Spectral gap of a quantum graph with 14 vertices and 22 wires

The wires are AB, AC, BD, BK, CE, CK, DF, DG, EI, FG, FI, HJ, HM, IL, JK, KL, LN of length 1; AD, AK, BJ, EH, GJ of length 3. The Hamiltonian is −d²/dx², with ψ continuous and outgoing slopes that add up to zero at each vertex, so λ₁ = 0. Bound the gap λ₂. Does deleting a wire raise it or lower it?

Bounds are rounded outwards (lower ones down, upper ones up). Percentages and ratios come from the printed bounds.

Cutting HM or LN disconnects the graph, so rearrangement compares it only with an interval of the same length 32 (Nicaise): λ₂ ≥ π²/1024 ≥ 0.00963.

From above, take ψ linear on each wire, with A = −3, B = −2, C = −1, D = −4, E = 2, F = −3, G = −3, H = 10, I = −1, J = 4, K = 0, L = −1, M = 12, N = −1.

wire | ℓ | ∫ψ′² | ∫ψ | ∫ψ²
AB | 1 | 1 | −5/2 | 19/3
AC | 1 | 4 | −2 | 13/3
AD | 3 | 1/3 | −21/2 | 37
AK | 3 | 3 | −9/2 | 9
BD | 1 | 4 | −3 | 28/3
BJ | 3 | 12 | 3 | 12
BK | 1 | 4 | −1 | 4/3
CE | 1 | 9 | 1/2 | 1
CK | 1 | 1 | −1/2 | 1/3
DF | 1 | 1 | −7/2 | 37/3
DG | 1 | 1 | −7/2 | 37/3
EH | 3 | 64/3 | 18 | 124
EI | 1 | 9 | 1/2 | 1
FG | 1 | 0 | −3 | 9
FI | 1 | 4 | −2 | 13/3
GJ | 3 | 49/3 | 3/2 | 13
HJ | 1 | 36 | 7 | 52
HM | 1 | 4 | 11 | 364/3
IL | 1 | 0 | −1 | 1
JK | 1 | 16 | 2 | 16/3
KL | 1 | 1 | −1/2 | 1/3
LN | 1 | 0 | −1 | 1
all | 32 | 148 | 5 | 1313/3

With its mean removed, λ₂ ≤ 148/(1313/3 − 5²/32) = 14208/41941 ≤ 0.3388.

On all such functions, ∫ψ′² − 0.33∫ψ² has the diagonal (1.787, 2.673, 2.67, 2.673, 1.783, 2.67, 1.783, 1.783, 2.67, 1.787, 3.563, 2.67, 0.89, 0.89) and the off-diagonals −1.055 for ℓ = 1 and −0.4983 for ℓ = 3. Of its pivots 1.79, 2.05, 1.86, 1.38, 1.07, 1.78, −1.25, 1.61, 3.14, 1.71, 3.65, 2.20, 0.021, 0.280, one is negative, so these functions' gap exceeds 0.33. The rest of a general ψ vanishes at the vertices, adds its energy without a cross term, and costs at least π²/9. By Cauchy–Schwarz, 1/λ₂ ≤ 1/0.33 + 9/π², so λ₂ ≥ 0.2536. Dividing the wires into equal elements, the same two arguments give:

length | nodes | lower | upper | width/upper | time
1 | 24 | 0.2955 | 0.3047 | 3.0% | 1 ms
1/2 | 56 | 0.2967 | 0.2991 | 0.80% | 3 ms
1/4 | 120 | 0.29710 | 0.29767 | 0.19% | 8 ms
1/8 | 248 | 0.29717 | 0.29732 | 0.050% | 40 ms

On a wire of length ℓ, a solution of energy k² is fixed by its end values, which allows an exact count. The number of levels below k² is Σ⌊kℓ/π⌋ plus the number of negative Gaussian pivots of the vertex matrix with diagonal Σ cot kℓ and off-diagonals −1/sin kℓ.

Here every kℓ is below π, so only the pivots count.

k | pivots, A to N | count
0.54516 | 3.17, 3.71, 3.40, 2.24, 1.85, 3.03, −3.57, 2.85, 5.23, 3.11, 6.75, 4.02, 0.0071, 0.00028 | 1
0.54517 | 3.17, 3.71, 3.40, 2.24, 1.85, 3.03, −3.57, 2.85, 5.23, 3.11, 6.75, 4.02, 0.0070, −0.0088 | 2

The count alone gives 0.297199 ≤ λ₂ ≤ 0.297211, and its lower bound is 31 times the first one.

Deleting a wire removes both a connection and some length. The same count is repeated for each wire that lies on a loop.

deleted | trial ψ at its vertices | new λ₂ ≥ | new λ₂ ≤ | change of midpoint
EH | 2, 10 | 0.29492 | 0.29493 | −0.77%
GJ | −3, 4 | 0.26282 | 0.26283 | −12%
BJ | −2, 4 | 0.27601 | 0.27603 | −7.1%
HJ | 10, 4 | 0.12134 | 0.12135 | −59%
JK | 4, 0 | 0.20097 | 0.20098 | −32%
AK | −3, 0 | 0.30003 | 0.30004 | +0.95%
CE | −1, 2 | 0.24089 | 0.24090 | −19%
EI | 2, −1 | 0.23812 | 0.23813 | −20%
AC | −3, −1 | 0.26018 | 0.26019 | −12%
BD | −2, −4 | 0.26334 | 0.26335 | −11%
BK | −2, 0 | 0.28255 | 0.28256 | −4.9%
FI | −3, −1 | 0.22252 | 0.22253 | −25%
AB | −3, −2 | 0.29578 | 0.29579 | −0.48%
AD | −3, −4 | 0.32618 | 0.32619 | +9.8%
CK | −1, 0 | 0.29736 | 0.29737 | +0.05%
DF | −4, −3 | 0.29658 | 0.29659 | −0.21%
DG | −4, −3 | 0.29232 | 0.29233 | −1.6%
KL | 0, −1 | 0.26380 | 0.26381 | −11%
FG | −3, −3 | 0.30134 | 0.30135 | +1.4%
IL | −1, −1 | 0.29684 | 0.29685 | −0.12%

Among these, the largest rise is 9.8%, for AD, and the largest fall is 59%, for HJ.